Young-diagram inequalities for the SU(4) twisted triangular tube

For each n ∈ ℤ, the sites aₙ, bₙ and cₙ have four states (colours), P swaps two sites, and

H = Σₙ [2 [P(aₙ, bₙ) + P(bₙ, cₙ) + P(aₙ, cₙ)] + P(aₙ, aₙ₊₁) + P(bₙ, bₙ₊₁) + P(cₙ, cₙ₊₁) + P(aₙ, bₙ₊₁) + P(bₙ, cₙ₊₁) + P(cₙ, aₙ₊₁)].

Bound the ground-state energy per cell, e, in exact rationals.

Bounds are rounded outwards (lower ones down, upper ones up), but values after ≈ are rounded to the nearest. The gap and percentages come from the printed bounds.

Averaged over n, let x = ⟨P(aₙ, bₙ) + P(aₙ, cₙ) + P(bₙ, cₙ)⟩/3, y = ⟨P(aₙ, aₙ₊₁) + P(bₙ, bₙ₊₁) + P(cₙ, cₙ₊₁)⟩/3 and z = ⟨P(aₙ, bₙ₊₁) + P(bₙ, cₙ₊₁) + P(cₙ, aₙ₊₁)⟩/3, so that e = 6x + 3y + 3z. A block here is two groups of sites, with one coupling inside each and one between them. The sum P(A) of all swaps in a group equals Σ(column − row) over the boxes of its Young diagram, which has at most four rows and is written by row lengths. The swaps across are P(A; B) = P(A ∪ B) − P(A) − P(B), and α⊗β → γ gives the diagrams of A, B and A ∪ B. A block's lowest level, averaged over its images under the lattice's symmetries, is a linear inequality on the means, and a linear program combines these.

Single bonds give x ≥ −1, y ≥ −1 and z ≥ −1, so e ≥ −6 − 3 − 3 = −12. Such blocks of three or four gain nothing in x, y and z alone.

Blocks of five sites:
- P(a₁, c₁, b₂; b₁, a₂) is least for [21]⊗[11] → [2111], at −5 − 0 + 1 = −4, so 3x + 2y + z ≥ −4 (the last optimum had −6).
- P(a₁, b₁, a₂; c₁, b₂) is least for [21]⊗[11] → [2111], at −5 − 0 + 1 = −4, so 3x + y + 2z ≥ −4 (was −6).
Then e = (3x + 2y + z) + (3x + y + 2z) ≥ −4 − 4 = −8. An optimal point is x = −11/15, y = −3/5, z = −3/5.

Blocks of six sites:
- P(b₁, c₁, a₂, b₂; a₁, c₂) is least for [211]⊗[2] → [2211], at −5 + 2 − 1 = −4, tied with [22]⊗[11] → [2211], [22]⊗[2] → [222] and [31]⊗[11] → [3111], so 2x + y + z ≥ −2 (was −8/3).
Then e = 3(2x + y + z) ≥ −6. An optimal point is x = −1/3, y = −1/3, z = −1.

All two-group blocks of up to six among nine consecutive sites (ordered a₁, b₁, c₁, a₂, …), with 9 unknowns, stay at −6.

From above, take products of antisymmetrized blocks. A swap is −1 inside one, and between blocks its mean is the chance of equal colours. Periods of 1, 2, 3 and 4 cells were searched.
- Single sites, repeated every three cells: give colour 1 to a₁, c₂, b₃, colour 2 to b₁, a₂, c₃ and colour 3 to c₁, b₂, a₃. Then x = 0, y = 0 and z = 0, so e ≤ 0.
- Pairs, repeated every three cells: antisymmetrize a₁b₁ in colours {1, 2}, a₂c₂ in colours {1, 3} and b₃c₃ in colours {2, 3}; give colour 4 to c₁, b₂, a₃. Then x = (−3×1 + 6×0)/9 = −1/3, y = (3×1/4 + 6×0)/9 = 1/12 and z = (6×0 + 3×1/4)/9 = 1/12, so e ≤ −3/2 = −1.5.
- Up to four sites, repeated every two cells: antisymmetrize a₁b₁c₁ in colours {1, 2, 3} and a₂b₂c₂ in colours {1, 2, 4}. Then x = −1, y = 2/9 and z = 2/9, so e ≤ −14/3 ≈ −4.6667.

Numerically, weighted clusters of 8 sites certify e ≥ −6.00001 (2 s for the best cluster tried), and a matrix-product state of bond dimension 32 certifies e ≤ −5.357 (12 s). The gap between the rational bounds −6 and −14/3 is 1.33, about 16% of the best upper bound's depth below the infinite-temperature energy of 3.

The matrix-product state has x = −0.946, y = 0.053 and z = 0.053 (uncertified).

With coupling J on the y and z bonds, e = 6x + 3Jy + 3Jz. Other blocks then matter too:
- P(a₁, c₁, b₂, a₃, b₃; a₂) is least for [221]⊗[1] → [2211], at −5 + 2 = −3, tied with [311]⊗[1] → [3111], so x + 2y + 2z ≥ −3.
- 2P(a₁, c₁; a₂) − P(a₁, c₁) is least for [11]⊗[1] → [111], at 2(−3 + 1) − (−1) = −3, tied with [2]⊗[1] → [21], so −x + 2y + 2z ≥ −3.

J | optimal x, y, z | e ≥
0 to 1 | −1, 1/3, −1/3 | −6
1 to 4 | −1/3, −1/3, −1 | −2 − 4J
4 to 8 | 0, −1/2, −1 | −(9/2)J